Four electrons in a row of four wells, in one dimension

Four electrons (ħ = m = 1) move in the continuum on the whole line, in the potential v(x) = −6 exp(−(x + 3)²) − 6 exp(−(x + 1)²) − 6.5 exp(−(x − 1)²) − 6.5 exp(−(x − 3)²). They have the softened Coulomb repulsion w(r) = 2/√(r² + 0.25). E is the lowest singlet, and E′ the lowest triplet.

Bounds, including those on v, orbital energies and Onsager's cost, are rounded outwards (lower ones down, upper ones up). Gaps and the percentage recovered come from the printed numbers.

Cutting the line at ±7 with Neumann conditions can only lower E, and v ≥ −0.001 outside. With one, two, three or four electrons out there, their repulsion dropped and the rest bounded as below, the energy is at least −13.823 − 0.001 = −13.824, −10.226 − 2 × 0.001 = −10.228, −5.665 − 3 × 0.001 = −5.668 or −4 × 0.001 = −0.004. So a lower bound for |x| < 7 holds on the whole line, up to −13.824.

Inside the cuts, orbitals 1 to 4 have energies of at least −5.665, −5.257, −5.045, −4.645. Dropping w gives E ≥ −2 × 5.665 − 2 × 5.257 = −21.844.

Onsager: w is positive definite, so the four electrons with countercharges 0.8, 0.8, 0.9 and 0.9 at −3, −1, 1 and 3 have energy ≥ 0, self-terms included. In place of their repulsion, v gains 0.8w(|x + 3|) + 0.8w(|x + 1|) + 0.9w(|x − 1|) + 0.9w(|x − 3|), at a cost of ½(4 + 0.8² + 0.8² + 0.9² + 0.9²)w(0) + 2.17w(2) + 1.44w(4) + 0.72w(6) ≤ 16.859. The new levels inside the cuts give E ≥ −2 × 0.952 − 2 × 0.818 − 16.859 = −20.399, recovering 25% of w's effect (about 5.73).

A preliminary trial state gives E ≤ −16.07. Bazley's inequality w ≥ P[P(w + c)⁻¹P]⁻¹P − c holds for any projection P and shift c > 0. If P keeps the orbital products with energy under the cutoff −16.07 + 6c, all others stay at or above −16.07, and a finite matrix gives the bound. Projected singly, the pairs in the orbitals (1,1,2,2), even or odd under exchange, would trade means for harmonic means:
pair | number | ⟨w⟩ | 1/⟨1/(w + 0.1)⟩ − 0.1
(1,1) even | 1 | 2.119 | 1.574
(1,2) odd | 3 | 1.259 − 0.356 ≈ 0.903 | 0.760
(1,2) even | 1 | 1.259 + 0.356 ≈ 1.615 | 1.132
(2,2) even | 1 | 1.512 | 0.842
First order is about −21.844 + 2.119 + 3 × 0.903 + 1.615 + 1.512 ≈ −13.889. The cutoff −15.47 keeps 189 singlets and gives −16.122. The best trial state's main configurations in the first eight orbitals have these uncertified weights.
orbitals | energy | in that matrix's lowest state | in the best trial state
(1,1,2,4) | −2 × 5.665 − 5.257 − 4.645 = −21.232 | 0.1819 | 0.1793
(1,1,2,3) | −2 × 5.665 − 5.257 − 5.045 = −21.632 | 0.1569 | 0.1558
(1,1,2,2) | −2 × 5.665 − 2 × 5.257 = −21.844 | 0.1568 | 0.1540
(1,2,3,3) | −5.665 − 5.257 − 2 × 5.045 = −21.012 | 0.1253 | 0.1262
(1,2,2,3) | −5.665 − 2 × 5.257 − 5.045 = −21.224 | 0.0673 | 0.0655
(1,2,4,4) | −5.665 − 5.257 − 2 × 4.645 = −20.212 | 0.0561 | 0.0571
(2,2,3,3) | −2 × 5.257 − 2 × 5.045 = −20.604 | 0.0409 | 0.0421
all others | – | 0.2148 | 0.2200

Rayleigh–Ritz with walls at ±7 gives upper bounds, and gaps are relative to w's effect, 5.73.
c | cutoff | Neumann states | lower | upper | gap | time
0.1 | −15.47 | 189 | −16.122 | −16.110 | 0.21% | 0.12 s
0.5 | −13.07 | 486 | −16.1168 | −16.1131 | 0.065% | 0.25 s
1 | −10.07 | 1203 | −16.1152 | −16.1135 | 0.030% | 1.2 s
At the fixed cutoff −13.07, c = 0.025 gives −16.1179, c = 0.25 gives −16.1173, c = 0.5 gives −16.1168 and c = 0.55 gives only the omitted states' −13.07 − 6 × 0.55 = −16.37. Altogether −16.1152 ≤ E ≤ −16.1135.

The same method encloses the other states.
state | bound without w (inside the cuts) | main orbitals and weight | lower | upper | minus E
lowest triplet | −21.632 | (1,1,2,4), 29% | −16.0501 | −16.0482 | [0.0634, 0.0670]
lowest quintet | −20.612 | (1,2,3,4), 92% | −15.89850 | −15.89792 | [0.21500, 0.21728]
The ratio of the quintet's excitation energy to the triplet's lies in [3.20, 3.43].

Other repulsions give:
w | E | E′ − E
0.2/√(r² + 0.25) | [−21.09241, −21.09179] | [0.16339, 0.16571]
0.5/√(r² + 0.25) | [−20.0985, −20.0944] | [0.1339, 0.1425]
1/√(r² + 0.25) | [−18.6558, −18.6517] | [0.1056, 0.1175]
3/√(r² + 0.25) | [−13.7684, −13.7661] | [0.0349, 0.0412]